The ground-state spin of spins 1 on a cuboctahedron

All 12 sites have spin s = 1. H = Σ J Sᵢ·Sⱼ over 24 bonds:
J = 1 on the path 1–2–…–12, 1–3, 1–6, 1–7, 2–8, 2–9, 3–5, 4–9, 4–10, 5–11, 6–11, 7–12, 8–12, 10–12
Without diagonalizing, which total spin from 0 to 12 has the least energy E(S)? M is the total Sᶻ.

Bounds are rounded outwards (lower ones down, upper ones up). Differences and the percentage come from the printed bounds.

Lieb–Mattis fails on the loop 1–2–3–1, with its 3 antiferromagnetic bonds. A best collinear state turns 2, 5, 7, 10 down and frustrates 1–3, 1–6, 3–4, 4–9, 6–11, 8–9, 8–12, 11–12, for an energy −24 + 2×8 = −8 and |M| = 4. Others tie with it at |M| = 0 and 2.

S(A) sums the spins on the sites A, and a ⊗ b → c gives the sizes of two spins and of their sum. In a coupled state Sᵢ acts as gᵢS(A) (projection theorem), with g = 1 at first. Joining A to B adds the energy K times the product S(A)·S(B), where K = Σ J gᵢgⱼ over the bonds between them:
  Align S(2,7) to 2: g = 1/2.
  Align S(9,12) to 2: g = 1/2.
  S₃ with S₄, 1 ⊗ 1 → 0: product (0 − 2 − 2)/2 = −2, K = 1, energy −2.
  S₅ with S₁₁, 1 ⊗ 1 → 1: product (2 − 2 − 2)/2 = −1, K = 1, energy −1; g scales by 1/2 and 1/2.
  S₁ with S(2,7), 1 ⊗ 2 → 1: product (2 − 2 − 6)/2 = −3, K = 2×1×(1/2) = 1, energy −3; g scales by (2 − 3)/2 = −1/2 and 3/2.
  S(9,12) with S₁₀, 2 ⊗ 1 → 1: product (2 − 6 − 2)/2 = −3, K = 2×1×(1/2) = 1, energy −3; g scales by (6 − 3)/2 = 3/2 and −1/2.
  S(1,2,7) with S₈, 1 ⊗ 1 → 1: product (2 − 2 − 2)/2 = −1, K = 2×1×(3/4) = 1.5, energy −1.5; g scales by 1/2 and 1/2.
  S(1,2,7,8) with S(9,10,12), 1 ⊗ 1 → 0: product (0 − 2 − 2)/2 = −2, K = 2×1×(3/8)×(3/4) + 2×1×(1/2)×(3/4) = 1.3125, energy −2.625.
  S(5,11) with S₆, 1 ⊗ 1 → 0: product (0 − 2 − 2)/2 = −2, K = 2×1×(1/2) = 1, energy −2.
So min E ≤ −2×2 − 1 − 2×3 − 1.5 − 2.625 = −15.125, with S = 0. A matrix-product state certifies E(0) ≤ −17.62. Any sector with a lower bound above that is out.

Split H − 2M into solvable pieces and their symmetry images, whose minima add up to a lower bound. M′ is a piece's own M:
  0.5 S(1,2,3)² − M′ is least at spin 0: 0.5×0 − 1×0 = 0 [8 images]
The pieces' fields total 2×1 = 2 on every site. Subtract the squares' s(s+1) terms, 24. The sum is −24, so at M = S, E(S) ≥ −24 + 2S. That reaches −17.62 at S ≈ 3.19, and excludes S ≥ 4.

A moment bound minimizes ⟨H⟩ requiring only ⟨O†O⟩ ≥ 0 for spin polynomials O of a given degree (at degree 3, scalars and vectors on connected sites), and that S² acts as S(S+1) in the moments used. Optimality adds two facts about a sector's lowest state: ⟨[H, Sᵢ·Sⱼ×Sₖ]⟩ = 0, and ⟨[O, [H, O]]⟩ ≥ 0 for O = Σ c Sᵢ·Sⱼ. Certified bounds on E(S) (costs are for S = 0), with a dash where one wasn't run:
S | multiplets | degree 1 (4 moments, <0.1 s) ≥ | degree 2 (73, 0.1 s) ≥ | + optimality (73, 0.2 s) ≥ | + degree 3 (476, 1 s) ≥ | trial ≤
0 | 4213 | −24.001 | −19.047 | −18.816 | −18.171 | −17.620
1 | 11,298 | −23.501 | −18.583 | −18.348 | −17.752 | −16.950
2 | 15,026 | −22.501 | −17.545 | – | – | –
3 | 14,938 | −21.001 | −15.887 | – | – | –
The spins not listed are already excluded.

Degree 1 removes none; degree 2 removes S = 2 and 3; optimality removes none; degree 3 removes none. E(0) is enclosed to 0.551 (3.1% of 17.62). The bounds don't decide between S = 0 and 1. The trial energy for S = 1 is 0.67 above that for 0, and E(1) is enclosed to 0.802.

Uncertified, symmetrized ⟨Sᵢ·Sⱼ⟩ at S = 0 in the last relaxation (trial state in brackets), for one bond of each symmetry class: −0.76 (−0.73) on 1–2.